Classical spins with off-diagonal terms on the NbO net, with J₁ and Γ₂

The infinite NbO net consists of the integer points (x, y, z) with one or two odd coordinates, with metric R² = x² + y² + z². Each site has a classical unit vector S in three dimensions, and each pair of class 1 has the energy J₁ S·S′ and each pair of class 2 has the energy −Γ₂ n_αn_β(S_αS′_β + S_βS′_α). For the separation (x, y, z) from S to S′, n is the shortest integer vector along it, and α, β are the axes on which n is not zero.

class | R² | example | pairs per site
1 | 1 | (1,0,0) to (1,1,0) | 2
2 | 2 | (1,0,0) to (0,1,0) | 4

Bound the ground-state energy per site, E₀, for (J₁, Γ₂) = (−2, 1), (5, −2), (−1, 3) and (−6, 1).

Decimal bounds are rounded outwards (lower ones down, upper ones up). Gaps come from the printed bounds.

The Luttinger–Tisza method relaxes |S| = 1 on every site to ⟨|S|²⟩ = 1 on average. The energy is then a quadratic form in Fourier modes, so E₀ ≥ min λ(k), where λ is the lowest eigenvalue of Λ = ½ Σ M e^(ik·r), summed over the separations r from one sublattice to another, with M the matrix of a bond S·MS′. Here k·r = ux + vy + wz, and the sublattices are those of (0,0,1), (0,1,0) and (1,0,0). The nonzero upper entries are
Λ(1x,2x) = Λ(1y,2y) = Λ(1z,2z) = J₁ cos u
Λ(1x,3x) = Λ(1y,3y) = Λ(1z,3z) = J₁ cos v
Λ(1x,3z) = Λ(1z,3x) = 2Γ₂ sin u sin w
Λ(1y,2z) = Λ(1z,2y) = 2Γ₂ sin v sin w
Λ(2x,3x) = Λ(2y,3y) = Λ(2z,3z) = J₁ cos w
Λ(2x,3y) = Λ(2y,3x) = 2Γ₂ sin u sin v

Symmetric points of the zone, with some exact eigenvalues, are:
k₁ = (0°, 0°, 0°): −J₁ (×6), 2J₁ (×3)
k₂ = (180°, 0°, 0°): −2J₁ (×3), J₁ (×6)
k₃ = (90°, 90°, 0°): −J₁ − 2Γ₂, J₁ − 2Γ₂, −J₁, 0 (×3), J₁, 2Γ₂ − J₁, J₁ + 2Γ₂
k₄ = (90°, 90°, 90°): −2Γ₂ (×5), 2Γ₂ (×3), 4Γ₂

For (−2, 1), the largest singular value of M is 2 in class 1 and 1 in class 2, so term by term E₀ ≥ −2·2 − 4·1 = −8.
In floating point, λ = −4, −2, −4, −2 at the symmetric points. The least found is −4, at k₁ and k₃. A grid of N steps along each reciprocal period misses at most B(2π/N)²/8, where B sums bounds on Λ's second derivatives in those phases. With B = 6, the grids N = 8, 64, 128 (refined only where needed, in interval arithmetic) each have the least λ = −4, and so prove E₀ ≥ −4.47, −4.0073, −4.0019, in 10 s.
Parallel spins along (0,0,1) have energies per site, coupling by coupling, of (−4, 0) and E = −4. So −4.0019 ≤ E₀ ≤ −4. Relative to the size of the upper bound, the gaps were 100% (terms) and 0.048% (Luttinger–Tisza, all from the grid and rounding).

For (5, −2), the largest singular value of M is 5 in class 1 and 2 in class 2, so term by term E₀ ≥ −2·5 − 4·2 = −18.
Here λ = −5, −10, −9, −8 at the symmetric points. The least found is −10.0254, at k = (157.5°, 22.5°, 22.5°). With B = 27/2, the grids N = 8, 64, 8192 have the least λ = −10, −10.0254, −10.0254, and so prove E₀ ≥ −11.1, −10.042, −10.0255, in 8 s. The eigenvector there is linearly polarized.
Collinear spins with periods (2,0,0), (0,2,0), (0,0,2), pointing along [0,0,−1] at (1,0,0), (0,1,0), (0,0,1); [0,0,1] at (1,1,0), (1,0,1), (0,1,1), have energies (−10, 0) and E = −10. So −10.0255 ≤ E₀ ≤ −10. The gaps were 80% (terms) and 0.26% (Luttinger–Tisza).

For (−1, 3), the largest singular value of M is 1 in class 1 and 3 in class 2, so term by term E₀ ≥ −2·1 − 4·3 = −14.
Here λ = −2, −1, −7, −6 at the symmetric points. The least found is −7, at k₃. With B = 57/4, the grids N = 8, 64, 8192 each have the least λ = −7, and so prove E₀ ≥ −8.1, −7.018, −7.0001, in 3 s. The eigenvector at (90°, 90°, 0°) would need |S|² = (0, 3/2, 3/2) on the sublattices.
Noncoplanar spins, optimized in the 24-site cell with periods (2,2,2), (2,−2,2), (−2,2,2) (directions not listed), have energies (−0.8524, −5.9310) and E ≤ −6.7834. So −7.0001 ≤ E₀ ≤ −6.7834. The gaps were 106% (terms) and 3.2% (Luttinger–Tisza).

For (−6, 1), the largest singular value of M is 6 in class 1 and 1 in class 2, so term by term E₀ ≥ −2·6 − 4·1 = −16.
Here λ = −12, −6, −8, −2 at the symmetric points. The least found is −12, at k₁. With B = 12, the grids N = 8, 64, 8192 each have the least λ = −12, and so prove E₀ ≥ −12.93, −12.015, −12.0001, in 0.6 s.
Parallel spins along (−1,0,0) have energies (−12, 0) and E = −12. So −12.0001 ≤ E₀ ≤ −12. The gaps were 33% (terms) and 0.00083% (Luttinger–Tisza, all from the grid and rounding).